The one-dimensional soft-Coulomb model of [Li–He]⁺

Four electrons on a continuous line repel by w(r) = 1/√(r² + 1), in atomic units. Fixed nuclei of charges 3 and 2 at x = −1.5 and 1.5 attract each with v(x) = −3/√((x + 1.5)² + 1) − 2/√((x − 1.5)² + 1). E is the lowest singlet, and E′ the lowest triplet. Nuclear repulsion is not included.

Bounds, including those on v and orbital energies, are rounded outwards (lower ones down, upper ones up). Gaps come from the printed numbers.

Cutting the line at ±13 with Neumann conditions can only lower E, and v ≥ −0.398 outside. With one, two, three or four electrons out there, their repulsion dropped and the rest bounded as below, the energy is at least −7.009 − 0.398 = −7.407, −5.375 − 2 × 0.398 = −6.171, −3.038 − 3 × 0.398 = −4.232 or −4 × 0.398 = −1.592. So a lower bound for |x| < 13 holds on the whole line, up to −7.407.

At the nuclei, v(−1.5) = −3 − 2/√10 = −3.632 and v(1.5) = −3/√10 − 2 = −2.949. Inside the cuts, orbitals 1 to 5 have energies of at least −3.038, −2.502, −1.929, −1.434, −1.080. Dropping w gives E ≥ −2 × 3.038 − 2 × 2.502 = −11.080.

A preliminary trial state gives E ≤ −8.02. Bazley's inequality w ≥ P[P(w + c)⁻¹P]⁻¹P − c holds for any projection P and shift c > 0. If P keeps the orbital products with energy under the cutoff −8.02 + 6c, all others stay at or above −8.02, and a finite matrix gives the bound. Projected singly, the pairs in the orbitals (1,1,2,2), even or odd under exchange, would trade means for harmonic means:
pair | number | ⟨w⟩ | 1/⟨1/(w + 0.15)⟩ − 0.15
(1,1) even | 1 | 0.752 | 0.695
(1,2) odd | 3 | 0.495 − 0.078 ≈ 0.417 | 0.384
(1,2) even | 1 | 0.495 + 0.078 ≈ 0.573 | 0.490
(2,2) even | 1 | 0.648 | 0.544
First order is about −11.080 + 0.752 + 3 × 0.417 + 0.573 + 0.648 ≈ −7.856. The cutoff −7.12 keeps 160 singlets and gives −8.040. The best trial state's main configurations in the first eight orbitals have these uncertified weights.
orbitals | energy | in that matrix's lowest state | in the best trial state
(1,1,2,2) | −2 × 3.038 − 2 × 2.502 = −11.080 | 0.8357 | 0.8336
(1,1,2,4) | −2 × 3.038 − 2.502 − 1.434 = −10.012 | 0.0637 | 0.0646
(1,2,2,3) | −3.038 − 2 × 2.502 − 1.929 = −9.971 | 0.0480 | 0.0479
(1,1,2,3) | −2 × 3.038 − 2.502 − 1.929 = −10.507 | 0.0410 | 0.0408
(1,2,2,4) | −3.038 − 2 × 2.502 − 1.434 = −9.476 | 0.0023 | 0.0026
(1,1,2,5) | −2 × 3.038 − 2.502 − 1.080 = −9.658 | 0.0021 | 0.0021
(1,1,3,3) | −2 × 3.038 − 2 × 1.929 = −9.934 | 0.0019 | 0.0020
all others | – | 0.0053 | 0.0064

Rayleigh–Ritz with walls at ±13 gives upper bounds, and gaps are relative to w's effect, 3.05.
c | cutoff | Neumann states | lower | upper | gap | time
0.15 | −7.12 | 160 | −8.0393 | −8.0293 | 0.33% | 0.31 s
0.3 | −6.22 | 395 | −8.0347 | −8.0300 | 0.15% | 0.59 s
0.5 | −5.02 | 1057 | −8.0324 | −8.0304 | 0.066% | 1.9 s
So −8.0324 ≤ E ≤ −8.0304. Removing electrons in turn (the least spin is lowest, by Lieb–Mattis) leaves [Li–He]²⁺ in [−7.00780, −7.00729], costing 1.02260 to 1.02511, then [Li–He]³⁺ in [−5.37442, −5.37441], costing 1.63287 to 1.63339, then [Li–He]⁴⁺ in [−3.03733, −3.03732], costing 2.33708 to 2.33710.

The same method encloses the other state.
state | bound without w (inside the cuts) | main orbitals and weight | lower | upper | minus E
lowest triplet | −10.507 | (1,1,2,3), 77% | −7.6128 | −7.6078 | [0.4176, 0.4246]

Moving the two nuclei gives:
distance | nuclear repulsion | that plus E | E′ − E
2 | 6w(2) = 2.6833 | [−5.9573, −5.9518] | [0.4211, 0.4323]
2.5 | 6w(2.5) = 2.2283 | [−6.0865, −6.0815] | [0.4269, 0.4370]
3 | 6w(3) = 1.89737 | [−6.1351, −6.1330] | [0.4176, 0.4246]
3.5 | 6w(3.5) = 1.6483 | [−6.1541, −6.1495] | [0.3965, 0.4094]
4.5 | 6w(4.5) = 1.3016 | [−6.1558, −6.1509] | [0.3672, 0.3803]